Three bosons in a triple well, in one dimension

Three bosons (ħ = m = 1) move in the continuum on the whole line, in the potential v(x) = −5 exp(−(x + 2.5)²/0.5625) − 6 exp(−(x − 0.5)²/0.5625) − 5 exp(−(x − 2.5)²/0.5625). They have the Gaussian repulsion w(r) = exp(−4r²). E is the lowest level, and E′ the second level.

Bounds, including those on v, orbital energies and Onsager's cost, are rounded outwards (lower ones down, upper ones up). Gaps come from the printed numbers.

Cutting the line at ±6 with Neumann conditions can only lower E, and v ≥ −0.001 outside. With one, two or three particles out there, their repulsion dropped and the rest bounded as below, the energy is at least −7.742 − 0.001 = −7.743, −4.094 − 2 × 0.001 = −4.096 or −3 × 0.001 = −0.003. So a lower bound for |x| < 6 holds on the whole line, up to −7.743.

Inside the cuts, orbitals 1 to 6 have energies of at least −4.094, −3.266, −3.227, −1.190, −0.548, −0.163. Dropping w gives E ≥ −3 × 4.094 = −12.282.

Onsager: w is positive definite, so the three particles with countercharges 0, 1.3 and 0.4 at −2.5, 0.5 and 2.5 have energy ≥ 0, self-terms included. In place of their repulsion, v gains 1.3w(|x − 0.5|) + 0.4w(|x − 2.5|), at a cost of ½(3 + 0² + 1.3² + 0.4²)w(0) + 0.52w(2) ≤ 2.426. The new levels inside the cuts give E ≥ −3 × 3.328 − 2.426 = −12.410, worse than dropping w.

A preliminary trial state gives E ≤ −11.12. Bazley's inequality w ≥ P[P(w + c)⁻¹P]⁻¹P − c holds for any projection P and shift c > 0. If P keeps the orbital products with energy under the cutoff −11.12 + 3c, all others stay at or above −11.12, and a finite matrix gives the bound. Projected singly, the pairs in the orbitals (1,1,1), even or odd under exchange, would trade means for harmonic means:
pair | number | ⟨w⟩ | 1/⟨1/(w + 0.3)⟩ − 0.3
(1,1) even | 3 | 0.497 | 0.308
First order is about −12.282 + 3 × 0.497 ≈ −10.791. The cutoff −10.22 keeps six states and gives −11.400. The best trial state's main configurations in the first eight orbitals have these uncertified weights.
orbitals | energy | in that matrix's lowest state | in the best trial state
(1,1,1) | −3 × 4.094 = −12.282 | 0.7698 | 0.5280
(1,1,2) | −2 × 4.094 − 3.266 = −11.454 | 0.2229 | 0.4476
(1,1,3) | −2 × 4.094 − 3.227 = −11.415 | 0.0066 | 0.0184
(1,1,6) | −2 × 4.094 − 0.163 = −8.351 | left out | 0.0009
(1,4,4) | −4.094 − 2 × 1.190 = −6.474 | left out | 0.0008
(1,1,4) | −2 × 4.094 − 1.190 = −9.378 | left out | 0.0005
(1,2,3) | −4.094 − 3.266 − 3.227 = −10.587 | under 0.0001 | 0.0004
all others | – | 0.0007 | 0.0034

Rayleigh–Ritz with walls at ±6 gives upper bounds, and gaps are relative to w's effect, 1.15.
c | cutoff | Neumann states | lower | upper | gap | time
0.3 | −10.22 | 6 | −11.40 | −11.10 | 26% | 20 ms
1 | −8.12 | 15 | −11.24 | −11.11 | 11% | 20 ms
2 | −5.12 | 62 | −11.169 | −11.126 | 3.7% | 30 ms
3 | −2.12 | 159 | −11.151 | −11.131 | 1.7% | 40 ms
7 | 9.88 | 1041 | −11.1370 | −11.1352 | 0.16% | 0.41 s
At the fixed cutoff −2.12, c = 0.15 gives −11.294, c = 1.5 gives −11.166, c = 3 gives −11.151 and c = 3.3 gives only the omitted states' −2.12 − 3 × 3.3 = −12.02. Altogether −11.1370 ≤ E ≤ −11.1352.

The same method encloses the other states.
state | bound without w (inside the cuts) | main orbitals and weight | lower | upper | minus E
second level | −11.454 | (1,1,3), 89% | −10.96871 | −10.96775 | [0.16649, 0.16925]
third level | −11.415 | (1,1,2), 50% | −10.5563 | −10.5536 | [0.5789, 0.5834]

Other repulsions give:
w | E | E′ − E
0.1 exp(−4r²) | [−12.13317, −12.13303] | [0.74759, 0.74780]
0.25 exp(−4r²) | [−11.92183, −11.92110] | [0.62708, 0.62810]
0.5 exp(−4r²) | [−11.6034, −11.6010] | [0.42408, 0.42741]
1.5 exp(−4r²) | [−10.8359, −10.8296] | [0.0243, 0.0361]